Energy bounds for the spin-½ Heisenberg chain with bonds from the substitution A → AB, B → AAAA

An infinite chain has spins Sₙ of length ½ (ħ = 1). A bond of type A adds Sₙ·Sₙ₊₁ to H, and one of type B adds 0.25 Sₙ·Sₙ₊₁. The letters are those of the infinite word that A → AB, B → AAAA generates. Bound the ground-state energy per site, e.

Bounds are rounded outwards (lower ones down, upper ones up). Gaps come from the printed bounds.

The word begins ABAAAAABABABABABAAAAABAA. The letter counts transform by [[1, 4], [1, 0]], with leading eigenvalue (1 + √17)/2, so A and B have frequencies (7 − √17)/4 and (−3 + √17)/4. Counting longer words in the substituted ones gives theirs likewise. Share each term equally among the windows of three spins that hold it. H is the sum of the windows' operators, so e is at least the mean of their lowest levels.

bonds | frequency | operator | lowest level
AA | (5 − √17)/2 | 0.5 S₁·S₂ + 0.5 S₂·S₃ | −0.5
AB | (−3 + √17)/4 | 0.5 S₁·S₂ + 0.125 S₂·S₃ | −(5 + 2√13)/32 ≈ −0.3816
BA | (−3 + √17)/4 | 0.125 S₁·S₂ + 0.5 S₂·S₃ | −(5 + 2√13)/32 ≈ −0.3816

So e ≥ −0.4336.

On four spins equal shares give −0.4472. Shares may depend on the word, if they still add up along the chain. These optimized and rounded ones do better:

bonds | frequency | operator | lowest level
AAA | (15 − 3√17)/8 | 0.3 S₁·S₂ + 0.4 S₂·S₃ + 0.3 S₃·S₄ | −(5 + 2√7)/20 ≈ −0.5146
AAB | (5 − √17)/8 | 0.3 S₁·S₂ + 0.7 S₂·S₃ + 0.15 S₃·S₄ | −(23 + 2√151)/80 ≈ −0.5947
ABA | (−3 + √17)/4 | 0 | 0
BAA | (5 − √17)/8 | 0.1 S₁·S₂ + 0.7 S₂·S₃ + 0.3 S₃·S₄ | −(11 + 2√37)/40 ≈ −0.5791
BAB | (−11 + 3√17)/8 | 0.1 S₁·S₂ + S₂·S₃ + 0.15 S₃·S₄ | −(5 + 2√13)/16 ≈ −0.7632

So e ≥ −0.4286.

On five spins equal shares give −0.4217. These optimized and rounded ones do better:

bonds | frequency | operator | lowest level
AAAA | (5 − √17)/4 | 0.16 S₁·S₂ + 0.34 S₂·S₃ + 0.34 S₃·S₄ + 0.16 S₄·S₅ | −0.4672
AAAB | (5 − √17)/8 | 0.16 S₁·S₂ + 0.48 S₂·S₃ + 0.78 S₃·S₄ + 0.11 S₄·S₅ | −0.7682
AABA | (5 − √17)/8 | 0.02 S₁·S₂ + 0.04 S₂·S₃ + 0.02 S₃·S₄ + 0.02 S₄·S₅ | −0.0492
ABAA | (5 − √17)/8 | 0.02 S₁·S₂ + 0.04 S₃·S₄ + 0.02 S₄·S₅ | −(3 + √3)/100 ≈ −0.0473
ABAB | (−11 + 3√17)/8 | 0.02 S₁·S₂ + 0.06 S₂·S₃ + 0.48 S₃·S₄ + 0.07 S₄·S₅ | −0.3788
BAAA | (5 − √17)/8 | 0.12 S₁·S₂ + 0.78 S₂·S₃ + 0.48 S₃·S₄ + 0.16 S₄·S₅ | −0.7695
BABA | (−11 + 3√17)/8 | 0.06 S₁·S₂ + 0.48 S₂·S₃ + 0.06 S₃·S₄ + 0.02 S₄·S₅ | −0.3781

So e ≥ −0.4112.

From above, cut the chain into blocks in symmetrized ground states, so that cut bonds average to zero. For example, open blocks have ground energies −0.750 for A, −0.188 for B, −1.616 for AAA, −1.135 for AAB, −1.506 for ABA and −0.808 for BAB. Optimized cuts give e ≤ −0.37499 for blocks of up to 2 spins, −0.388 for 4, −0.4022 for 6, −0.4025 for 8, −0.4027 for 10, −0.4029 for 12 and −0.4030 for 14. With up to six, the main blocks are AAAAA (65.7% of the spins), ABABA (25.7%) and A (8.6%). After 7 substitutions A and B become blocks of 622 and 984 spins that tile the chain with the frequencies of A and B. On them, matrix-product states of bond dimension 16 have energies of at most −250.310 and −398.939, so the mean energy over the mean length gives e ≤ −0.40357.

In the optimized lower bounds below, each window may pass to the next any operator on their common spins, which can beat the shares printed above. A gap is the distance to −0.40357, as a fraction of |e| ≈ 0.40357.

spins | words | equal shares | gap | optimized | gap | time
3 | 3 | −0.4336 | 7.4% | −0.4336 | 7.4% | 0.08 s
4 | 5 | −0.4472 | 11% | −0.427 | 5.8% | 0.2 s
5 | 7 | −0.4217 | 4.5% | −0.4108 | 1.8% | 0.4 s
6 | 10 | −0.424 | 5.1% | −0.4070 | 0.85% | 0.8 s
7 | 12 | −0.416 | 3.1% | −0.40424 | 0.17% | 2 s
8 | 14 | −0.416 | 3.1% | −0.40413 | 0.14% | 7 s

Hence −0.40413 ≤ e ≤ −0.40357. The lower bound comes from the optimized windows of eight spins in this table, by a separate certificate that is not printed.